A particle in a polyomino of 15 squares with one partition

· · · A B ·
C D E F G H
I J K L M ·
N O · · · ·

A to O are unit squares. A wall of zero thickness stands between C and I. Bound the lowest eigenvalue λ of the continuum −∇² in the lettered region, with ψ = 0 on its walls. How is the kinetic energy shared between the directions?

Bounds, including the ranges in percent, are rounded outwards (lower ones down, upper ones up). Gaps and those ranges come from the printed bounds.

Enlarging the region lowers λ, so the enclosing 6×4 box gives λ ≥ π²(1/36 + 1/16) ≥ 0.8910. Rounding it into a disc of the same area 15 also lowers it (Faber–Krahn), so λ ≥ 2.4048²π/15 ≥ 1.211. Along a wall-to-wall chord of length ℓ, the kinetic energy is at least π²/ℓ² per unit probability. Summed over the axis-parallel chords through a point, 1/ℓ² is 1/36 + 1/9 = 5/36 in D, F and G; 1/25 + 1/9 = 34/225 in J, L and M; 1/36 + 1/4 = 5/18 in E; 1/25 + 1/4 = 29/100 in I and K; 1/9 + 1/4 = 13/36 in A, B and O; 1/4 + 1/4 = 1/2 in N; and no less in C and H. So λ ≥ 5π²/36 ≥ 1.370.

The inscribed 4×2 rectangle DEFGJKLM gives λ ≤ 5π²/16 ≤ 3.085. A better trial state mixes the normalized ground states of three rectangles, each extended by zero: u₁ on DEFGJKLM (4×2, level 3.085), u₂ on ABFGLM (2×3, level 3.565) and u₃ on IJNO (2×2, level 4.935). Where they overlap, (∫uᵢuⱼ, ∫∇uᵢ·∇uⱼ) is (0.486, 0.834) for u₁u₂; (0.0395, −0.250) for u₁u₃. These are rounded to the safe side, and ψ = 5u₁ + 3u₂ + u₃ has ∫ψ² ≥ 49.975 and ∫|∇ψ|² ≤ 136.665, so λ ≤ 2.735.

Hersch's method gives each shared edge its own number p, and adds p∫ψ² over that edge to the energy on one side and −p∫ψ² on the other, which changes nothing in total. Each square then separates into intervals with these Robin coefficients at their ends (∞ at walls), and λ is at least the lowest square's level. The table gives each interval's two coefficients and its ground state, with rounded constants and coordinates measured within the square, and adds up the exact levels, each rounded down.

square | x ends: ground state | y ends: ground state | level ≥
A | (∞, 0.2): sin(1.69x) | (−1.2, ∞): sinh(0.790(1−y)) | 2.851 − 0.625 = 2.226
B | (−0.2, ∞): sin(1.43(1−x)) | (−0.9, ∞): sin(0.542(1−y)) | 2.050 + 0.294 = 2.344
C | (∞, −2.8): sinh(2.78x) | (∞, ∞): sin(πy) | −7.720 + 9.869 = 2.149
D | (2.8, −0.4): sin(0.834x + 0.29) | (−0.4, ∞): sin(1.26(1−y)) | 0.695 + 1.598 = 2.293
E | (0.4, −0.6): cosh(0.686x + 0.67) | (0.1, ∞): sin(1.63(1−y)) | −0.471 + 2.663 = 2.192
F | (0.6, 0.4): cos(0.956x − 0.56) | (0.4, 1.2): cos(1.14y − 0.34) | 0.914 + 1.310 = 2.224
G | (−0.4, 2.8): sin(0.834(1−x) + 0.29) | (0.8, 0.9): cos(1.22y − 0.58) | 0.695 + 1.482 = 2.177
H | (−2.8, ∞): sinh(2.78(1−x)) | (∞, ∞): sin(πy) | −7.720 + 9.869 = 2.149
I | (∞, −1.3): sinh(0.978x) | (0.5, ∞): sin(1.84(1−y)) | −0.956 + 3.373 = 2.417
J | (1.3, −0.1): cos(0.868x − 0.98) | (1.4, 0.4): cos(1.19y − 0.87) | 0.752 + 1.416 = 2.168
K | (0.1, −0.2): cosh(0.352x + 0.29) | (∞, −0.1): sin(1.50y) | −0.125 + 2.263 = 2.138
L | (0.2, 0.4): cos(0.750x − 0.26) | (∞, −0.4): sin(1.26y) | 0.562 + 1.598 = 2.160
M | (−0.4, ∞): sin(1.26(1−x)) | (∞, −0.8): sin(0.759y) | 1.598 + 0.576 = 2.174
N | (∞, −0.7): sin(0.921x) | (∞, −0.5): sin(1.17y) | 0.847 + 1.358 = 2.205
O | (0.7, ∞): sin(1.92(1−x)) | (∞, −1.4): sinh(1.14y) | 3.687 − 1.301 = 2.386

Hence λ ≥ 2.138, set by K. Subdividing tightens this. Each row below uses the optimal p on its grid for the lower bound, and Rayleigh–Ritz with piecewise biquadratic functions for the upper one. Graded parts grow as 1:3:5:… from both ends.

parts per side | numbers p | functions | lower | upper | gap/upper | time
1 | 19 | 39 | 2.203 | 2.433 | 9.5% | 9 ms
2 equal | 98 | 197 | 2.285 | 2.407 | 5.1% | 20 ms
4 equal | 436 | 873 | 2.338 | 2.396 | 2.4% | 40 ms
8 equal | 1832 | 3665 | 2.365 | 2.392 | 1.1% | 0.3 s
8 graded | 1832 | 3665 | 2.375 | 2.390 | 0.63% | 0.1 s
16 graded | 7504 | 15009 | 2.3846 | 2.3886 | 0.17% | 0.7 s

The certificate's 2.138 closes 75% of the gap between the chords' 1.370 and the upper bound 2.3886.

Let T be the ground state's kinetic energy along the x axis. Multiplying that term by t is the same as dividing lengths along the axis by √t, and the new level is at most 2.3886 + (t − 1)T.

t | lower | upper | hence
0.25 | 1.5655 | 1.5674 | T ≤ 1.10
0.64 | 2.0645 | 2.0691 | T ≤ 0.901
0.81 | 2.2260 | 2.2316 | T ≤ 0.856
1.21 | 2.5343 | 2.5418 | T ≥ 0.693
1.44 | 2.6845 | 2.6928 | T ≥ 0.672
4 | 3.958 | 3.975 | T ≥ 0.523

With 2.3846 ≤ λ ≤ 2.3886, T is 29% to 36% of λ along x (the best trial state has 32.4%).